Nine strictly correlated electrons in a three-dimensional harmonic dot

In continuous three-dimensional space, nine electrons have the angle-averaged density ρ of oscillator orbitals of unit length. By radial nodes and angular momentum, the occupations are 2 in (0, 0), 6 in (0, 1) and 1 in (0, 2). Pairs at distance d repel with w = exp(−d/2)/d. V is the least mean repulsion of any plan, a joint distribution of the 9 positions with density ρ.

Bounds on V are rounded outwards (lower ones down, upper ones up), and percentages come from the printed numbers unless stated otherwise.

A first bound uses only ∫r²ρ = 2·1.5 + 6·2.5 + 1·3.5 = 21.5. As Σ_{i<j} d² = 9Σ|r_i|² − |Σr_i|², the mean d² of the 36 pairs is at most (1/4)·21.5 = 5.375, and since w is falling and convex in d², V is at least 36 times w at that d²: V ≥ 4.87.

Upper bounds. The mean number N(r) within r is 1, 2, … at r = 0.822, 1.04, 1.20, 1.36, 1.50, 1.66, 1.85, 2.11. Cut ρ into 1800 thin shells of equal weight, deal them into 200 equally likely configurations, optimize each one's angles and rotate it at random. Placing electrons at N(r) = t, 1 + t, 2 + t, … for 0 < t < 1 gives V ≤ 6.7014, the zigzag t, 2 − t, 2 + t, 4 − t, 4 + t, … gives 6.6663, and annealing the deal gives 6.6573 (13 s).

Lower bounds. Suppose w ≥ g = u(r) + u(r′) + Σ_{l≤L} K_l(r, r′) P_l(cos θ) at all radii and mutual angles θ, where each kernel K_l is positive semidefinite. Summed over all pairs and self-pairs, its term is a sum of squared multipole moments, which average at least those of ρ (zero for l > 0). So V ≥ 8∫ρu + ½∬ρρK₀ − ½Σ∫ρK_l(r, r). A semidefinite program finds g in 18 radial splines, and interval arithmetic checks it everywhere, lowering it slightly where needed. Gaps to the best plan are relative to its repulsion:
L | unknowns | V ≥ | gap | time | g at r = r′ = 1.4
0 | 171 | 3.5436 | 47% | 5 s | 0.088
1 | 342 | 6.0342 | 9.4% | 8 s | 0.185 + 0.148 cos θ
2 | 513 | 6.5284 | 1.9% | 7 s | 0.222 + 0.206 cos θ + 0.071 P₂
3 | 684 | 6.6349 | 0.34% | 10 s | 0.244 + 0.245 cos θ + 0.117 P₂ + 0.031 P₃
4 | 855 | no gain | 0.34% | 12 s | 0.244 + 0.245 cos θ + 0.117 P₂ + 0.031 P₃
Terms of g under 0.0005 in size are left out.

So 6.6349 ≤ V ≤ 6.6573. What follows is uncertified. In the best plan, multipole fluctuations account for 3% of the unrounded gap (l = 0), 2% (l = 1), 19% (l = 2) and 3% (l = 3). The rest is any other l, w − g on the plan's pairs, and discretization.

The bound's derivative approximates the Kantorovich potential v = δV/δρ; a trap −v would balance the repulsion. The last three columns are averages over the best plan, for an electron at r and for the count within r:
r | N(r) | ρ | v − v(2.6) | outward force | distance to nearest neighbour | count's variance
0.49 | 0.20 | 0.42 | 2.01 | 0.74 | 1.4 | 0.16
0.7 | 0.61 | 0.44 | 1.84 | 0.98 | 1.4 | 0.24
0.93 | 1.46 | 0.43 | 1.59 | 1.1 | 1.5 | 0.25
1.1 | 2.36 | 0.39 | 1.40 | 1.2 | 1.4 | 0.74
1.2 | 2.97 | 0.35 | 1.28 | 1.2 | 1.5 | 0.67
1.4 | 4.30 | 0.27 | 1.04 | 1.2 | 1.5 | 0.54
1.5 | 4.98 | 0.23 | 0.928 | 1.1 | 1.5 | 0.16
1.6 | 5.62 | 0.19 | 0.817 | 1.1 | 1.6 | 0.38
1.8 | 6.76 | 0.12 | 0.610 | 0.98 | 1.7 | 0.40
2 | 7.64 | 0.073 | 0.425 | 0.86 | 1.7 | 0.55
2.3 | 8.45 | 0.028 | 0.190 | 0.70 | 1.9 | 0.25
2.6 | 8.82 | 0.0086 | 0 | 0.56 | 2.1 | 0.15

How closely the rounded series for g follow w at r = r′ = 1.4:
θ | w | L = 1 | L = 2 | L = 3
15° | 2.279 | 0.328 | 0.485 | 0.611
30° | 0.960 | 0.313 | 0.445 | 0.539
45° | 0.546 | 0.290 | 0.385 | 0.441
60° | 0.355 | 0.259 | 0.316 | 0.338
75° | 0.250 | 0.223 | 0.247 | 0.250
90° | 0.188 | 0.185 | 0.187 | 0.186
105° | 0.148 | 0.147 | 0.140 | 0.145
120° | 0.123 | 0.111 | 0.110 | 0.120
150° | 0.096 | 0.057 | 0.088 | 0.095
180° | 0.088 | 0.037 | 0.087 | 0.085

Each program's dual is a relaxed pair distribution. In any plan 9 + 2⟨Σ_{i<j} P_l(cos θ)⟩ is a mean square, but these distributions need to keep it nonnegative only for l ≤ L:
l | L = 1 | L = 2 | L = 3 | plan
1 | 0.2 | 0.4 | 0.2 | 0.3
2 | −23 | 0.6 | 0.9 | 0.6
3 | 20 | −15 | 0.4 | 0.3
4 | 29 | 40 | 9 | 11
5 | −3 | 2.4 | 21 | 18
6 | −3 | 17 | 10 | 8

Some of the plan's configurations, as radii and angles from the outermost, with their repulsion before rounding:
1.9 at 0°, 1.9 at 80°, 1.7 at 78°, 1.5 at 139°, 1.4 at 70°, 1.4 at 116°, 1.2 at 80°, 1.2 at 145°, 0.40 at 39°: repulsion 6.88
2.1 at 0°, 2.0 at 88°, 1.7 at 136°, 1.7 at 79°, 1.4 at 69°, 1.3 at 119°, 1.1 at 78°, 1.0 at 148°, 0.56 at 40°: repulsion 6.73
2.6 at 0°, 2.0 at 135°, 1.8 at 113°, 1.5 at 99°, 1.5 at 98°, 1.2 at 69°, 1.2 at 68°, 0.88 at 41°, 0.66 at 178°: repulsion 6.55
2.4 at 0°, 2.2 at 135°, 1.8 at 112°, 1.6 at 101°, 1.4 at 94°, 1.2 at 75°, 1.1 at 68°, 0.81 at 41°, 0.73 at 178°: repulsion 6.56
2.4 at 0°, 2.1 at 105°, 1.8 at 127°, 1.6 at 74°, 1.4 at 69°, 1.2 at 129°, 0.98 at 145°, 0.91 at 66°, 0.79 at 51°: repulsion 6.60